The order of the low levels of H₆⁴⁺ (centred pentagon, R = 1.25 bohr)

Two electrons move in the continuum around fixed nuclei: H(2), H(3), H(4), H(5) and H(6) go round a regular pentagon, at a distance R from H(1) at its centre, where R = 1.25. In atomic units Ĥ = h₁ + h₂ + 1/r₁₂, with h = −∇²/2 − 1/r_H(1) − 1/r_H(2) − 1/r_H(3) − 1/r_H(4) − 1/r_H(5) − 1/r_H(6). Energies omit the nuclear repulsion, 5·1/1.25 + 5·1/1.469 + 5·1/2.378 ≈ 9.506. The point group is D5h, with H(1) at (0, 0, 0) and H(2) at (1.25, 0, 0) and the others placed by symmetry. Levels are numbered 1¹A₁′, 2¹A₁′, … in each sector. How much of their order can be proved?

Bounds are rounded outwards (lower ones down, upper ones up). Gaps come from the printed numbers.

The states of h below −0.89 are counted by the eigenvalues above 1 of its Birman–Schwinger kernel. Expanding that in 1224 Sturmians, with a bound on the rest, shows that eigenvalue number 29 is at most 0.966, so there are only 28: 5×a₁′ + 4×e₁′ + 3×a₂″ + 3×e₂′ + 2×e₁″ + e₂″. Gaussian orbitals |i⟩ approximate those, and 2×a₁′ + 2×e₂′ + e₁″ + e₁′ more allow for correlation. Bounds on their residuals prove h ≥ Σ eᵢ|i⟩⟨i| − 0.89(1 − P), where P projects on all 38. These are the main ones used below, with their radius about the centre of charge, their mean inverse distance from each kind of centre (which shows where they sit) and their e:

orbital | √⟨r²⟩ | ⟨1/r_H(1)⟩ | ⟨1/r_H(2)⟩ | e
1a₁′ | 1.07 | 1.39 | 0.80 | −4.271
1e₁′ | 1.50 | 0.81 | 0.77 | −3.144
1a₂″ | 1.67 | 0.75 | 0.58 | −2.452
2a₁′ | 2.02 | 0.94 | 0.59 | −2.226
1e₂′ | 1.9 | 0.62 | 0.68 | −2.134
1e₁″ | 2.3 | 0.52 | 0.48 | −1.688
3a₁′ | 2.4 | 0.51 | 0.47 | −1.677
2e₁′ | 3.0 | 0.45 | 0.42 | −1.529
2a₂″ | 3.3 | 0.43 | 0.36 | −1.342
4a₁′ | 3.7 | 0.48 | 0.35 | −1.242

Without repulsion a configuration has its bare energy, the sum of its e. A state with an electron outside P is only known to lie above −4.271 − 0.89 = −5.161, a ceiling on every bound from these orbitals. Bazley's projection restores part of the repulsion: by Cauchy–Schwarz, 1/r₁₂ is at least the operator that is (Q r₁₂ Q)⁻¹ on a set Q of configurations and 0 elsewhere, so that replacement lowers every level. Here Q holds all 1444 products, and the true Ĥ in the same space gives upper bounds (31 s). Each gap is relative to the level's distance below the one-electron ion at −4.270.

level | leading configuration (uncertified) | its bare energy | lower | upper | gap
1¹A₁′ | (1a₁′)² 97% | −4.271 − 4.271 = −8.542 | −7.716 | −7.677 | 1.1%
1³E₁′ | 1a₁′ 1e₁′ 99% | −4.271 − 3.144 = −7.415 | −6.856 | −6.846 | 0.39%
1¹E₁′ | 1a₁′ 1e₁′ 96% | −4.271 − 3.144 = −7.415 | −6.637 | −6.594 | 1.9%
1³A₂″ | 1a₁′ 1a₂″ 98% | −4.271 − 2.452 = −6.723 | −6.183 | −6.159 | 1.3%
1¹A₂″ | 1a₁′ 1a₂″ 95% | −4.271 − 2.452 = −6.723 | −6.087 | −6.032 | 3.1%
1³A₁′ | 1a₁′ 2a₁′ 97% | −4.271 − 2.226 = −6.497 | −5.991 | −5.980 | 0.64%
1¹E₂′ | 1a₁′ 1e₂′ 68% | −4.271 − 2.134 = −6.405 | −5.924 | −5.916 | 0.49%
2¹A₁′ | 1a₁′ 2a₁′ 85% | −4.271 − 2.226 = −6.497 | −5.886 | −5.840 | 2.9%
1³E₂′ | 1a₁′ 1e₂′ 98% | −4.271 − 2.134 = −6.405 | −5.879 | −5.865 | 0.88%
1³A₂′ | (1e₁′)² 99% | −3.144 − 3.144 = −6.288 | −5.744 | −5.734 | 0.68%
3¹A₁′ | (1e₁′)² 67% | −3.144 − 3.144 = −6.288 | −5.624 | −5.596 | 2.1%
2¹E₂′ | (1e₁′)² 65% | −3.144 − 3.144 = −6.288 | −5.604 | −5.557 | 3.7%
1³E₁″ | 1a₁′ 1e₁″ 96% | −4.271 − 1.688 = −5.959 | −5.517 | −5.500 | 1.4%
1¹E₁″ | 1a₁′ 1e₁″ 92% | −4.271 − 1.688 = −5.959 | −5.516 | −5.500 | 1.3%
2³A₁′ | 1a₁′ 3a₁′ 96% | −4.271 − 1.677 = −5.948 | −5.511 | −5.495 | 1.3%
4¹A₁′ | 1a₁′ 3a₁′ 69% | −4.271 − 1.677 = −5.948 | −5.479 | −5.443 | 3.1%
2³E₁′ | 1a₁′ 2e₁′ 96% | −4.271 − 1.529 = −5.800 | −5.432 | −5.423 | 0.78%
2¹E₁′ | 1a₁′ 2e₁′ 91% | −4.271 − 1.529 = −5.800 | −5.409 | −5.391 | 1.6%
2³A₂″ | 1a₁′ 2a₂″ 98% | −4.271 − 1.342 = −5.613 | −5.287 | −5.232 | 5.7%
2¹A₂″ | 1a₁′ 2a₂″ 94% | −4.271 − 1.342 = −5.613 | −5.269 | −5.173 | 11%
3³A₁′ | 1a₁′ 4a₁′ 97% | −4.271 − 1.242 = −5.513 | −5.197 | −5.170 | 3.0%

The same calculation puts every other level at −5.165 or above, so exactly 6·1 + 5·2 + 6·3 + 4·6 = 58 states lie lower, counting each level's spin and spatial degeneracy. The proved order is 1¹A₁′ < 1³E₁′ < 1¹E₁′ < 1³A₂″ < 1¹A₂″ < 1³A₁′ < 1¹E₂′ < {2¹A₁′, 1³E₂′} < 1³A₂′ < {3¹A₁′, 2¹E₂′} < {1³E₁″, 1¹E₁″, 2³A₁′} < 4¹A₁′ < 2³E₁′ < 2¹E₁′ < {2³A₂″, 2¹A₂″, 3³A₁′}, with chains of overlapping enclosures in braces. Within braces, 2³A₂″ lies below 3³A₁′. Repulsion puts 1¹E₂′ below 2¹A₁′, although 1a₁′ 1e₂′ starts 0.092 above 1a₁′ 2a₁′.

Separate Temple–Lehmann bounds with correlated Gaussians narrow 1¹A₁′ to [−7.68198023, −7.68197129], 1³E₁′ to [−6.8468420, −6.8467996], 1¹E₁′ to [−6.600582, −6.599896], 2¹A₁′ to [−5.8502, −5.8476], 3¹A₁′ to [−5.6042, −5.5998] and 4¹A₁′ to [−5.462, −5.450]. That sharpens the order to 1¹A₁′ < 1³E₁′ < 1¹E₁′ < 1³A₂″ < 1¹A₂″ < 1³A₁′ < 1¹E₂′ < 1³E₂′ < 2¹A₁′ < 1³A₂′ < {3¹A₁′, 2¹E₂′} < {1³E₁″, 1¹E₁″, 2³A₁′} < 4¹A₁′ < 2³E₁′ < 2¹E₁′ < {2³A₂″, 2¹A₂″, 3³A₁′}. Within braces, 2³A₂″ lies below 3³A₁′.

Where one configuration makes up at least half of both a triplet and a singlet of the same symmetry, the best of these enclosures test Hund's rule. The means are those of the pure configuration in each spin:

configuration | levels | ⟨r₁₂⟩ | ⟨1/r₁₂⟩ | singlet − triplet | lower level
1a₁′ 1e₁′ | 1³E₁′, 1¹E₁′ | 1.95, 1.45 | 0.586, 0.893 | [0.2462176, 0.2469460] | triplet
1a₁′ 1a₂″ | 1³A₂″, 1¹A₂″ | 1.98, 1.71 | 0.583, 0.752 | [0.072, 0.151] | triplet
1a₁′ 2a₁′ | 1³A₁′, 2¹A₁′ | 2.14, 2.03 | 0.543, 0.751 | [0.1298, 0.1434] | triplet
1a₁′ 1e₂′ | 1³E₂′, 1¹E₂′ | 2.06, 2.01 | 0.561, 0.648 | [−0.059, −0.037] | singlet
1a₁′ 1e₁″ | 1³E₁″, 1¹E₁″ | 2.40, 2.38 | 0.483, 0.517 | [−0.016, 0.017] | undecided
1a₁′ 3a₁′ | 2³A₁′, 4¹A₁′ | 2.45, 2.43 | 0.473, 0.504 | [0.033, 0.061] | triplet
1a₁′ 2e₁′ | 2³E₁′, 2¹E₁′ | 3.01, 2.98 | 0.396, 0.447 | [0.014, 0.041] | triplet
1a₁′ 2a₂″ | 2³A₂″, 2¹A₂″ | 3.27, 3.24 | 0.372, 0.416 | [−0.037, 0.114] | undecided